Density-matrix bounds for trans-difluorodiazene (FNNF) as F1–N1–N2 bends, (8e, 7o)

The model geometry is planar C2h, with these bond lengths in Å: N1–F1, N2–F2 1.35; N1–N2 1.22. Angle: F1–N1–N2 107°. Dihedral: F1–N1–N2–F2 180°. From there the angle F1–N1–N2 is set to θ = 90°, 105°, 120°, 135°, 150°, 165° and 180°, the two arms turning rigidly in the molecular plane. At each point H is the Coulomb Hamiltonian of 8 electrons in the 7 natural orbitals of a ¹A′ CASSCF/STO-3G solution, with 12 inner orbitals (11 a′, 1 a″) kept full. This finite model is defined by its integrals in double precision, and its lower bounds say nothing about the continuum.

Orbitals at 105° (Cs labels; main atomic weights):
1 (a″): F1 2pπ
2 (a′): σ(N1–N2); N2 2p 49%, N1 2p 48%
3 (a′): σ(N1–F1); F1 2p 57%, N1 2p 40%
4 (a″): π(N1–N2); N2 2p 50%, N1 2p 46%
5 (a″): π*(N1–N2); N1 2p 48%, N2 2p 47%
6 (a′): σ*(N1–F1); N1 2p 46%, F1 2p 39%
7 (a′): σ*(N1–N2); N 2p 72%, N2 2s 14%

E(θ) is H's lowest singlet eigenvalue, in millihartree (mEh) from −303.430 hartree. The correlation energy will mean its depth below the restricted Hartree–Fock solution of H that is reached from Φ, the closed-shell determinant of these orbitals with most weight in that state. How do the lower bounds hold up along this path, and do MP2 or coupled cluster fall below them?

Energy bounds are rounded outwards (lower ones down, upper ones up), and MP2, CCSD and CCSD(T) energies towards E. The bounds' gaps, and the percentages that follow, come from the printed numbers.

⟨H⟩ is linear in the one- and two-electron density matrices (the moments), so its minimum under conditions that every state obeys is a lower bound, here certified in interval arithmetic. The minimizing moments are called the optimum. With annihilators a, occupations n = a†a and their total N, ⟨B†B⟩ ≥ 0 for any linear combination B of monomials aa (D), a†a† (Q) or a†a (G). For aaa (T1) or a†aa (T2), the three-electron terms cancel in ⟨B†B + BB†⟩ ≥ 0. The moments are spin-invariant, and obey the sum rules ⟨X(N − 8)⟩ = ⟨XS_z⟩ = 0 for X = 1 or a†a.

Full CI gives the trial state Ψ (¹A′), which is numerically exact, so the gaps below are the lower bounds' own slack.
θ | natural occupations | weight of Φ | correlation energy | E ≤
90° | 1.99 1.98 1.95 1.89 0.11 0.05 0.02 | 0.91 | 130 | −100.469
105° | 1.99 1.98 1.95 1.90 0.11 0.05 0.02 | 0.91 | 128 | −128.944
120° | 1.99 1.98 1.95 1.90 0.11 0.05 0.02 | 0.91 | 127 | −119.760
135° | 1.99 1.98 1.95 1.90 0.11 0.06 0.02 | 0.91 | 128 | −89.427
150° | 1.99 1.98 1.95 1.90 0.11 0.06 0.02 | 0.91 | 130 | −48.578
165° | 1.99 1.98 1.95 1.89 0.11 0.06 0.02 | 0.91 | 129 | −11.156
180° | 1.99 1.98 1.95 1.89 0.11 0.06 0.02 | 0.91 | 128 | 1.247

Lower bounds, with each gap as a share of the correlation energy:
θ | DQ | DQG | DQG+T1 | DQG+T1+T2
90° | −480 (292%) | −108.43 (6.1%) | −103.48 (2.3%) | −100.897 (0.33%)
105° | −482 (276%) | −137.24 (6.5%) | −131.95 (2.3%) | −129.369 (0.33%)
120° | −457 (266%) | −128.54 (6.9%) | −122.96 (2.5%) | −120.203 (0.35%)
135° | −424 (261%) | −98.81 (7.3%) | −93.07 (2.8%) | −89.918 (0.38%)
150° | −392 (264%) | −58.78 (7.8%) | −52.84 (3.3%) | −49.144 (0.44%)
165° | −382 (287%) | −22.14 (8.5%) | −16.00 (3.8%) | −11.771 (0.48%)
180° | −403 (316%) | −11.19 (9.7%) | −4.15 (4.2%) | 0.559 (0.54%)
mean seconds | 0.1 | 0.3 | 0.5 | 3.1

Next is the DQG optimum, uncertified. An eigenvalue is the least value of a condition's mean square over B with coefficients of norm 1 (– if above −10⁻⁵).
θ | DQG gap | largest difference from Ψ's occupations | T1 eigenvalue | T2 eigenvalue | gap closed by T1
90° | 7.961 | 0.012 | −0.0059 | −0.0092 | 62%
105° | 8.296 | 0.012 | −0.0059 | −0.0095 | 64%
120° | 8.78 | 0.012 | −0.0061 | −0.010 | 64%
135° | 9.383 | 0.013 | −0.0064 | −0.011 | 61%
150° | 10.202 | 0.014 | −0.0073 | −0.012 | 58%
165° | 10.984 | 0.014 | −0.0074 | −0.011 | 56%
180° | 12.437 | 0.012 | −0.0068 | −0.011 | 57%

At 105°, Ψ has the leading weights |2222000⟩ 0.911, |2220200⟩ 0.043, |2202020⟩ 0.018 (digits are occupations of that point's natural orbitals, in order). The DQG optimum violates T2, for example on orbitals 3 [σ(N1–F1)], 4 [π(N1–N2)], 5 [π*(N1–N2)] and 6 [σ*(N1–F1)]. Take B₁ = a†₅↓a₆↑a₄↑ and B₂ = a†₆↓a₆↑a₃↑ (braces are anticommutators).
rounded mean of | Ψ | DQG
{B₁†, B₁} = n₄↑(1−n₅↓)n₆↑ + (1−n₄↑)n₅↓(1−n₆↑) = n₅↓ − n₄↑n₅↓ + n₄↑n₆↑ − n₅↓n₆↑ | 0.0646 | 0.0668
{B₂†, B₂} = n₃↑n₆↑(1−n₆↓) + (1−n₃↑)(1−n₆↑)n₆↓ | 0.0010 | −0.0002
{B₁†, B₂} = −[n₆↑ + (1−n₆↑)]a†₄↑a†₆↓a₅↓a₃↑ = −a†₄↑a†₆↓a₅↓a₃↑ | −0.0059 | −0.0126
The last column's −0.0002 for B₂ is already impossible, and the cross term makes it worse. For B = B₁ + 4B₂, ⟨B†B + BB†⟩ = 0.0668 − 16×0.0002 − 8×0.0126 = −0.0372, against 0.0334 in Ψ. Alone, this 2×2 block gives E ≥ −136.78, closing 5.5% of the gap.

That optimum also violates T1, for example on orbitals 2 [σ(N1–N2)], 4 [π(N1–N2)], 5 [π*(N1–N2)] and 7 [σ*(N1–N2)]. Take B₁ = a₅↓a₅↑a₂↑ and B₂ = a₇↑a₅↑a₄↓.
rounded mean of | Ψ | DQG
{B₁†, B₁} = n₂↑n₅↑n₅↓ + (1−n₂↑)(1−n₅↑)(1−n₅↓) = 1 − n₂↑ − n₅↑ − n₅↓ + n₂↑n₅↑ + n₂↑n₅↓ + n₅↑n₅↓ | 0.0487 | 0.0520
{B₂†, B₂} = n₄↓n₅↑n₇↑ + (1−n₄↓)(1−n₅↑)(1−n₇↑) | 0.0038 | 0.0010
{B₁†, B₂} = [n₅↑ + (1−n₅↑)]a†₂↑a†₅↓a₇↑a₄↓ = a†₂↑a†₅↓a₇↑a₄↓ | −0.0112 | −0.0125
In the last column the cross term's size exceeds the Cauchy–Schwarz limit √(0.0520×0.0010) = 0.0072. For B = B₁ + 3B₂, ⟨B†B + BB†⟩ = 0.0520 + 9×0.0010 − 6×0.0125 = −0.0140, against 0.0157 in Ψ. Alone, this 2×2 block gives E ≥ −137.10, closing 1.7% of the gap.

At 180°, where the DQG gap is largest in mEh, Ψ has the leading weights |2222000⟩ 0.908, |2220200⟩ 0.042, |2202020⟩ 0.016. The DQG optimum violates T1, for example on orbitals 2 [σ(N1–N2)], 4 [π(N1–N2)], 5 [π*(N1–N2)], 6 [σ*(N1–F1)] and 7 [σ*(N1–N2)]. Take B₁ = a₇↑a₆↑a₄↑ and B₂ = a₇↑a₅↑a₂↑.
rounded mean of | Ψ | DQG
{B₁†, B₁} = n₄↑n₆↑n₇↑ + (1−n₄↑)(1−n₆↑)(1−n₇↑) = 1 − n₄↑ − n₆↑ − n₇↑ + n₄↑n₆↑ + n₄↑n₇↑ + n₆↑n₇↑ | 0.0471 | 0.0502
{B₂†, B₂} = n₂↑n₅↑n₇↑ + (1−n₂↑)(1−n₅↑)(1−n₇↑) | 0.0052 | 0.0034
{B₁†, B₂} = [n₇↑ + (1−n₇↑)]a†₄↑a†₆↑a₅↑a₂↑ = a†₄↑a†₆↑a₅↑a₂↑ | −0.0137 | −0.0158
In the last column the cross term's size exceeds the Cauchy–Schwarz limit √(0.0502×0.0034) = 0.0131. For B = B₁ + 3B₂, ⟨B†B + BB†⟩ = 0.0502 + 9×0.0034 − 6×0.0158 = −0.0140, against 0.0117 in Ψ. Alone, this 2×2 block gives E ≥ −10.99, closing 1.6% of the gap.

That optimum also violates T2, for example on orbitals 2 [σ(N1–N2)], 3 [σ(N1–F1)], 6 [σ*(N1–F1)] and 7 [σ*(N1–N2)]. Take B₁ = a†₃↓a₇↑a₆↑, B₂ = a†₆↓a₇↑a₃↑ and B₃ = a†₆↓a₇↑a₂↑.
rounded mean of | Ψ | DQG
{B₁†, B₁} = (1−n₃↓)n₆↑n₇↑ + n₃↓(1−n₆↑)(1−n₇↑) = n₃↓ − n₃↓n₆↑ − n₃↓n₇↑ + n₆↑n₇↑ | 0.9573 | 0.9575
{B₂†, B₂} = n₃↑(1−n₆↓)n₇↑ + (1−n₃↑)n₆↓(1−n₇↑) | 0.0205 | 0.0199
{B₃†, B₃} = n₂↑(1−n₆↓)n₇↑ + (1−n₂↑)n₆↓(1−n₇↑) | 0.0049 | 0.0060
{B₁†, B₂} = −[n₇↑ + (1−n₇↑)]a†₆↑a†₆↓a₃↓a₃↑ = −a†₆↑a†₆↓a₃↓a₃↑ | 0.1257 | 0.1316
{B₁†, B₃} = −[n₇↑ + (1−n₇↑)]a†₆↑a†₆↓a₃↓a₂↑ = −a†₆↑a†₆↓a₃↓a₂↑ | 0.0141 | 0.0072
{B₂†, B₃} = [(1−n₆↓)n₇↑ − n₆↓(1−n₇↑)]a†₃↑a₂↑ = −(n₆↓ − n₇↑)a†₃↑a₂↑ | 0.0051 | 0.0063
For B = B₁ − 7B₂ + 5B₃, the last column gives ⟨B†B + BB†⟩ = 0.9575 + 49×0.0199 + 25×0.0060 − 14×0.1316 + 10×0.0072 − 70×0.0063 = −0.1288, against 0.1085 in Ψ. Alone, this 3×3 block gives E ≥ −11.07, closing 1.0% of the gap.

MP2, CCSD (iterated from the CISD amplitudes) and CCSD(T) are floating-point values for the same H, on the restricted Hartree–Fock solution that Φ relaxes to.
θ | HOMO–LUMO gap (hartree) | MP2 | CCSD | CCSD(T)
90° | 0.64 | −71.6 | −98.4 | −99.37
105° | 0.66 | −99.4 | −126.7 | −127.90
120° | 0.67 | −89.3 | −117.5 | −118.78
135° | 0.68 | −57.7 | −87.2 | −88.48
150° | 0.69 | −15.7 | −46.4 | −47.66
165° | 0.69 | 21.4 | −8.9 | −10.24
180° | 0.69 | 33.5 | 3.5 | 2.19
All the values shown lie above the upper bounds, and so above E.

One point's lower bound and another's upper bound enclose E(180°) − E(105°), which the trial energies put at 130.191.
conditions | at least | at most | width over that
DQG | −11.19 − (−128.944) = 117.754 | 1.247 − (−137.24) = 138.487 | 16%
DQG+T1 | −4.15 − (−128.944) = 124.794 | 1.247 − (−131.95) = 133.197 | 6.5%
DQG+T1+T2 | 0.559 − (−128.944) = 129.503 | 1.247 − (−129.369) = 130.616 | 0.85%
DQG proves that 105° is the lowest of these points in this orbital space, whereas DQ cannot rule out 90°, 120°, 135°, 150°, 165° or 180°.